Proving Temple's hypothesis for ¹A₁, ³B₂ and ¹B₂ in two electrons on charges 3/2, 1/2 and 3/2 (isosceles triangle with apex angle 120°, R = 1.25 bohr)

Two electrons move in the continuum around fixed point charges: X(1) and X(3) are each a distance R from X(2), at an angle of 120°, where R = 1.25. In atomic units Ĥ = h₁ + h₂ + 1/r₁₂, with h = −∇²/2 − (3/2)/r_X(1) − (1/2)/r_X(2) − (3/2)/r_X(3). Energies omit the Coulomb energy among the centres, 2·(3/4)/1.25 + (9/4)/2.165 ≈ 2.239. The point group is C2v, with X(1) at (0, 1.08, −0.09), X(2) at (0, 0, 0.54) and X(3) at (0, −1.08, −0.09). In each of the sectors ¹A₁ (totally symmetric), ³B₂ (transforming like y) and ¹B₂, the levels are E₀ ≤ E₁ ≤ …, with each multiplet counted once. How much repulsion must a bound on E₁ keep for Temple's inequality to bound E₀?

Bounds are rounded outwards (lower ones and ρ down, upper ones up). Gaps and widths come from the printed numbers, and the gaps are rounded up.

For a normalized ψ of K symmetrized correlated Gaussians, λ = ⟨Ĥ⟩ is an upper bound and r = (Ĥ − λ)ψ is the residual. If λ < ρ ≤ E₁, then (Ĥ − E₀)(Ĥ − ρ) ≥ 0, which gives Temple's E₀ ≥ λ − ‖r‖²/(ρ − λ). Even with half its kinetic energy, h is certified to stay above −3.6. So with T the electrons' kinetic energy and any s > 0, Ĥ + c ≥ (T + s)/2 for c = 7.2 + s/2. Dividing the product by Ĥ + c discounts the residual's short wavelengths, and gives the weighted bound E₀ ≥ λ − μ(ρ + c)/(ρ − λ) for a certified μ ≥ 2⟨r|(T + s)⁻¹|r⟩. Both norms are rounded up far enough to cover the rounding of λ.

The states of h below −0.315 are counted by the eigenvalues above 1 of its Birman–Schwinger kernel. Expanding that in 1518 Sturmians, with a bound on the rest, shows that eigenvalue number 30 is at most 0.959, so there are only 29: 12×a₁ + 7×b₂ + 7×b₁ + 3×a₂. Gaussian orbitals |i⟩ approximate those, and 3×a₁ + 2×b₂ + a₂ + b₁ more, marked °, allow for correlation. Bounds on their residuals prove h ≥ Σ eᵢ|i⟩⟨i| − 0.315(1 − P), where P projects on all 36. These are the main ones used below, with their radius about the centre of charge, their mean inverse distance from each kind of centre (which shows where they sit) and their e:

orbital | √⟨r²⟩ | ⟨1/r_X(1)⟩ | ⟨1/r_X(2)⟩ | e
1a₁ | 1.26 | 1.01 | 0.99 | −2.4361
1b₂ | 1.53 | 1.09 | 0.72 | −1.9333
2a₁ | 2.08 | 0.55 | 0.71 | −1.1623
3a₁ | 3.0 | 0.44 | 0.50 | −0.9152
4a₁ | 2.6 | 0.55 | 0.48 | −0.8336
2b₂ | 3.7 | 0.39 | 0.35 | −0.7281
3b₂ | 3.2 | 0.40 | 0.39 | −0.7013
5b₂ | 6.7 | 0.22 | 0.20 | −0.3958
9b₂° | 3.5 | 0.88 | 0.57 | −0.0571

Without repulsion a configuration has its bare energy, the sum of its e. A state with an electron outside P is only known to lie above −2.4361 − 0.315 = −2.7511, a ceiling on every bound from these orbitals. Bazley's projection restores part of the repulsion: by Cauchy–Schwarz, 1/r₁₂ is at least the operator that is (Q r₁₂ Q)⁻¹ on a set Q of configurations and 0 elsewhere, so that replacement lowers every level. A bound is set either by an eigenvalue of the matrix inside Q or by something left outside. Q starts from the lowest two configurations. Each later step adds the lowest one outside if that holds the bound down, and otherwise the one that gains most at that step. The first few give a certificate: with their bare energies D on a diagonal and a rounded matrix M ≥ Q r₁₂ Q, completing squares in D + M⁻¹ − x leaves as many negative ones as there are eigenvalues below x. That is done with the exact M⁻¹ and shown rounded, without terms under 0.0005, and rounding M and x can leave it a little below the table's row for the same configurations. The conclusions use each table's last row, and not these short certificates. Each table also shows how far below λ the two bounds on E₀ fall with that ρ, rounded up.

¹A₁ has 15·16/2 (a₁⊗a₁) + 9·10/2 (b₂⊗b₂) + 8·9/2 (b₁⊗b₁) + 4·5/2 (a₂⊗a₂) = 211 configurations. With K = 256 (69 s), λ = −4.16312272, ‖r‖² = 0.0238, s = 2, c = 8.2 and μ = 6.70×10⁻⁷.

added to Q | its bare energy | ρ set by | ρ | ρ − λ | Temple gap | weighted gap
nothing |  | (1b₂)² | −3.867 | 0.29612272 | 0.0804 | 0.00000981
(1a₁)² | −2.4361 − 2.4361 = −4.8722 | (1b₂)² | −3.867 | 0.29612272 | 0.0804 | 0.00000981
(1b₂)² | −1.9333 − 1.9333 = −3.8666 | 1a₁ 2a₁ | −3.599 | 0.56412272 | 0.0422 | 0.00000547
1a₁ 2a₁ | −2.4361 − 1.1623 = −3.5984 | 1a₁ 3a₁ | −3.352 | 0.81112272 | 0.0294 | 0.00000401
1a₁ 3a₁ | −2.4361 − 0.9152 = −3.3513 | Q's matrix | −3.285 | 0.87812272 | 0.0272 | 0.00000376
1b₂ 2b₂ | −1.9333 − 0.7281 = −2.6614 | Q's matrix | −3.275 | 0.88812272 | 0.0268 | 0.00000372
1b₂ 9b₂° | −1.9333 − 0.0571 = −1.9904 | 1a₁ 4a₁ | −3.270 | 0.89312272 | 0.0267 | 0.00000370
all 211 |  | Q's matrix | −3.219 | 0.94412272 | 0.0253 | 0.00000354

Dropping the repulsion already gives ρ > λ. For the first three, with x = −3.285:

rows of M | rows of M⁻¹, to four decimals | diagonal of D + M⁻¹ − x
1.622  −0.473  0.047 | 0.6640  0.1621  −0.0054 | −0.9232
−0.473  1.933  −0.122 | 0.1621  0.5588  0.0289 | −0.0228
0.047  −0.122  2.097 | −0.0054  0.0289  0.4787 | 0.1653

The quadratic form is about −0.923(v₁ − 0.176v₂ + 0.006v₃)² + 0.165(v₃ + 0.169v₂)² + 0.0010v₂². Outside Q nothing is below 1a₁ 3a₁ at −3.3513, so E₁ ≥ −3.3513.

³B₂ has 15·9 (a₁⊗b₂) + 8·4 (b₁⊗a₂) = 167 configurations. With K = 256 (71 s), λ = −3.88957901, ‖r‖² = 0.0216, s = 2, c = 8.2 and μ = 4.04×10⁻⁷.

added to Q | its bare energy | ρ set by | ρ | ρ − λ | Temple gap | weighted gap
nothing |  | 1a₁ 2b₂ | −3.165 | 0.72457901 | 0.0299 | 0.00000281
1a₁ 1b₂ | −2.4361 − 1.9333 = −4.3694 | 1a₁ 2b₂ | −3.165 | 0.72457901 | 0.0299 | 0.00000281
1a₁ 2b₂ | −2.4361 − 0.7281 = −3.1642 | 1a₁ 3b₂ | −3.138 | 0.75157901 | 0.0288 | 0.00000273
1a₁ 3b₂ | −2.4361 − 0.7013 = −3.1374 | 1b₂ 2a₁ | −3.096 | 0.79357901 | 0.0273 | 0.00000260
1b₂ 2a₁ | −1.9333 − 1.1623 = −3.0956 | Q's matrix | −2.889 | 1.00057901 | 0.0216 | 0.00000215
1a₁ 9b₂° | −2.4361 − 0.0571 = −2.4932 | Q's matrix | −2.884 | 1.00557901 | 0.0215 | 0.00000214
1a₁ 5b₂ | −2.4361 − 0.3958 = −2.8319 | Q's matrix | −2.882 | 1.00757901 | 0.0215 | 0.00000214
all 167 |  | Q's matrix | −2.874 | 1.01557901 | 0.0213 | 0.00000212

Dropping the repulsion already gives ρ > λ. For the first three, with x = −2.89:

rows of M | rows of M⁻¹, to four decimals | diagonal of D + M⁻¹ − x
2.28  −0.27  0.08 | 0.4427  0.0323  −0.0093 | −1.0367
−0.27  3.65  −0.17 | 0.0323  0.2770  0.0138 | 0.0028
0.08  −0.17  3.22 | −0.0093  0.0138  0.3115 | 0.0641

The quadratic form is about −1.037(v₁ − 0.031v₂ + 0.009v₃)² + 0.0642(v₃ + 0.211v₂)² + 0.0010v₂². Outside Q nothing is below 1b₂ 2a₁ at −3.0956, so E₁ ≥ −3.0956.

¹B₂ has 15·9 (a₁⊗b₂) + 8·4 (b₁⊗a₂) = 167 configurations. With K = 256 (65 s), λ = −3.4794511, ‖r‖² = 0.0257, s = 2, c = 8.2 and μ = 1.42×10⁻⁶.

added to Q | its bare energy | ρ set by | ρ | ρ − λ | Temple gap | weighted gap
nothing |  | 1a₁ 2b₂ | −3.165 | 0.3144511 | 0.0818 | 0.0000228
1a₁ 1b₂ | −2.4361 − 1.9333 = −4.3694 | 1a₁ 2b₂ | −3.165 | 0.3144511 | 0.0818 | 0.0000228
1a₁ 2b₂ | −2.4361 − 0.7281 = −3.1642 | 1a₁ 3b₂ | −3.138 | 0.3414511 | 0.0753 | 0.0000211
1a₁ 3b₂ | −2.4361 − 0.7013 = −3.1374 | 1b₂ 2a₁ | −3.096 | 0.3834511 | 0.0671 | 0.0000190
1b₂ 2a₁ | −1.9333 − 1.1623 = −3.0956 | Q's matrix | −2.878 | 0.6014511 | 0.0428 | 0.0000126
1a₁ 9b₂° | −2.4361 − 0.0571 = −2.4932 | Q's matrix | −2.871 | 0.6084511 | 0.0423 | 0.0000125
1a₁ 5b₂ | −2.4361 − 0.3958 = −2.8319 | Q's matrix | −2.869 | 0.6104511 | 0.0422 | 0.0000125
all 167 |  | Q's matrix | −2.860 | 0.6194511 | 0.0415 | 0.0000123

Dropping the repulsion already gives ρ > λ. For the first three, with x = −2.879:

rows of M | rows of M⁻¹, to four decimals | diagonal of D + M⁻¹ − x
1.329  −0.319  0.106 | 0.7702  0.0668  −0.0219 | −0.7202
−0.319  3.621  −0.176 | 0.0668  0.2827  0.0134 | −0.0025
0.106  −0.176  3.189 | −0.0219  0.0134  0.3150 | 0.0566

The quadratic form is about −0.720(v₁ − 0.093v₂ + 0.030v₃)² + 0.0573(v₃ + 0.198v₂)² + 0.0014v₂². Outside Q nothing is below 1b₂ 2a₁ at −3.0956, so E₁ ≥ −3.0956.

Below, E₀ is enclosed by λ and the smallest gap. Separate Ritz calculations bound E₁ from above. The width of E₀'s enclosure is given relative to the ionization energy (the ion's ground energy, from a separate trial function, less this level's upper bound: −2.435 + 4.163 = 1.728 for ¹A₁, −2.435 + 3.889 = 1.454 for ³B₂, −2.435 + 3.479 = 1.044 for ¹B₂).

sector | leading configurations of E₀ → E₁ (uncertified) | E₀ | width | E₁ | E₁ − E₀
¹A₁ | (1a₁)² (93%) → (1b₂)² (78%) | [−4.16312626, −4.16312272] | 0.00020% | [−3.219, −3.178] | [0.944, 0.986]
³B₂ | 1a₁ 1b₂ (99%) → 1a₁ 2b₂ (87%) | [−3.88958113, −3.88957901] | 0.00015% | [−2.874, −2.868] | [1.015, 1.022]
¹B₂ | 1a₁ 1b₂ (92%) → 1a₁ 2b₂ (80%) | [−3.4794634, −3.4794511] | 0.0012% | [−2.86, −2.846] | [0.619, 0.634]

The second Ritz value of ψ's Gaussians, −2.854 in ³B₂ and −2.841 in ¹B₂, is above E₁ and would be a false ρ. The lowest triplet is ³B₂, as the same methods give ³A₁ ≥ −3.1519, ³B₁ ≥ −3.1176 and ³A₂ ≥ −2.8136.